Classical spins with compass terms on the square lattice, with J₁, K₁, J₂ and J₃

The infinite square lattice consists of the integer points (x, y), with metric R² = x² + y². Each site has a classical unit vector S in three dimensions, and each pair of class 1 has the energy J₁ S·S′ + K₁(n·S)(n·S′), each pair of class 2 has the energy J₂ S·S′ and each pair of class 3 has the energy J₃ S·S′. For the separation (x, y) from S to S′, n is the shortest integer vector along (x, y, 0).

class | R² | example | pairs per site
1 | 1 | (0,0) to (1,0) | 2
2 | 2 | (0,0) to (1,1) | 2
3 | 4 | (0,0) to (2,0) | 2

Bound the ground-state energy per site, E₀, for (J₁, K₁, J₂, J₃) = (1, 3, 3, −2), (−5, 1, −3, −2), (−3, 4, −1, 2) and (5, 3, 2, 2).

Decimal bounds are rounded outwards (lower ones down, upper ones up). Gaps come from the printed bounds.

The Luttinger–Tisza method relaxes |S| = 1 on every site to ⟨|S|²⟩ = 1 on average. The energy is then a quadratic form in Fourier modes, so E₀ ≥ min λ(k), where λ is the lowest eigenvalue of Λ = ½ Σ M e^(ik·r), summed over the separations r, with M the matrix of a bond S·MS′. Here k·r = ux + vy. The nonzero upper entries are
Λ(x,x) = J₁(cos u + cos v) + K₁ cos u + 2J₂ cos u cos v + J₃(cos 2u + cos 2v)
Λ(y,y) = J₁(cos u + cos v) + K₁ cos v + 2J₂ cos u cos v + J₃(cos 2u + cos 2v)
Λ(z,z) = J₁(cos u + cos v) + 2J₂ cos u cos v + J₃(cos 2u + cos 2v)

Symmetric points of the zone, with some exact eigenvalues, are:
k₁ = (0°, 0°): 2J₁ + 2J₂ + 2J₃, 2J₁ + K₁ + 2J₂ + 2J₃ (×2)
k₂ = (180°, 0°): 2J₃ − K₁ − 2J₂, 2J₃ − 2J₂, K₁ − 2J₂ + 2J₃
k₃ = (180°, 180°): 2J₂ + 2J₃ − 2J₁ − K₁ (×2), 2J₂ + 2J₃ − 2J₁

For (1, 3, 3, −2), the largest singular value of M is 4 in class 1, 3 in class 2 and 2 in class 3, so term by term E₀ ≥ −2·4 − 2·3 − 2·2 = −18.
In floating point, λ = 4, −13, −3 at the symmetric points. The least found is −13, at k₂. A grid of N steps along each reciprocal period misses at most B(2π/N)²/8, where B sums bounds on Λ's second derivatives in those phases. With B = 36, the grids N = 8, 64, 8192 (refined only where needed, in interval arithmetic) each have the least λ = −13, and so prove E₀ ≥ −15.8, −13.044, −13.0001.
Collinear spins with periods (1,0), (0,2), pointing along [0,−1,0] at (0,0); [0,1,0] at (0,1), have energies per site, coupling by coupling, of (0, −3, −6, −4) and E = −13. So −13.0001 ≤ E₀ ≤ −13. Relative to the size of the upper bound, the gaps were 38% (terms) and 0.00077% (Luttinger–Tisza, all from the grid and rounding).

For (−5, 1, −3, −2), the largest singular value of M is 5 in class 1, 3 in class 2 and 2 in class 3, so term by term E₀ ≥ −2·5 − 2·3 − 2·2 = −20.
Here λ = −20, 1, −1 at the symmetric points. The least found is −20, at k₁.
Parallel spins along (0,0,−1) have energies (−10, 0, −6, −4) and E = −20. So E₀ = −20.

For (−3, 4, −1, 2), the largest singular value of M is 3 in class 1, 1 in class 2 and 2 in class 3, so term by term E₀ ≥ −2·3 − 2·1 − 2·2 = −12.
Here λ = −4, 2, 4 at the symmetric points. The least found is −11/2, at k = (60°, 60°). With B = 26, the grids N = 8, 64, 8192 have the least λ = −5.2426, −5.4951, −5.5000, and so prove E₀ ≥ −7.3, −5.527, −5.5001. The eigenvector there is linearly polarized.
Coplanar spins, optimized in the 20-site cell with periods (2,2), (−4,6) (directions not listed), have energies (−1.0122, −0.5498, −0.0208, −3.2237) and E ≤ −4.8065. So −5.5001 ≤ E₀ ≤ −4.8065. The gaps were 150% (terms) and 14% (Luttinger–Tisza).

For (5, 3, 2, 2), the largest singular value of M is 8 in class 1, 2 in class 2 and 2 in class 3, so term by term E₀ ≥ −2·8 − 2·2 − 2·2 = −24.
Here λ = 18, −3, −5 at the symmetric points. The least found is −97/12, at k = (156.4°, 99.6°). With B = 40, the grids N = 8, 64, 8192 have the least λ = −8, −8.0792, −8.0833, and so prove E₀ ≥ −11.1, −8.128, −8.0834. The eigenvector there is linearly polarized.
Coplanar spins, optimized in the 28-site cell with periods (4,0), (2,7) (directions not listed), have energies (−5.00765, −2.99997, 0.00617, 0.00137) and E ≤ −8.0000. So −8.0834 ≤ E₀ ≤ −8.0000. The gaps were 200% (terms) and 1.0% (Luttinger–Tisza).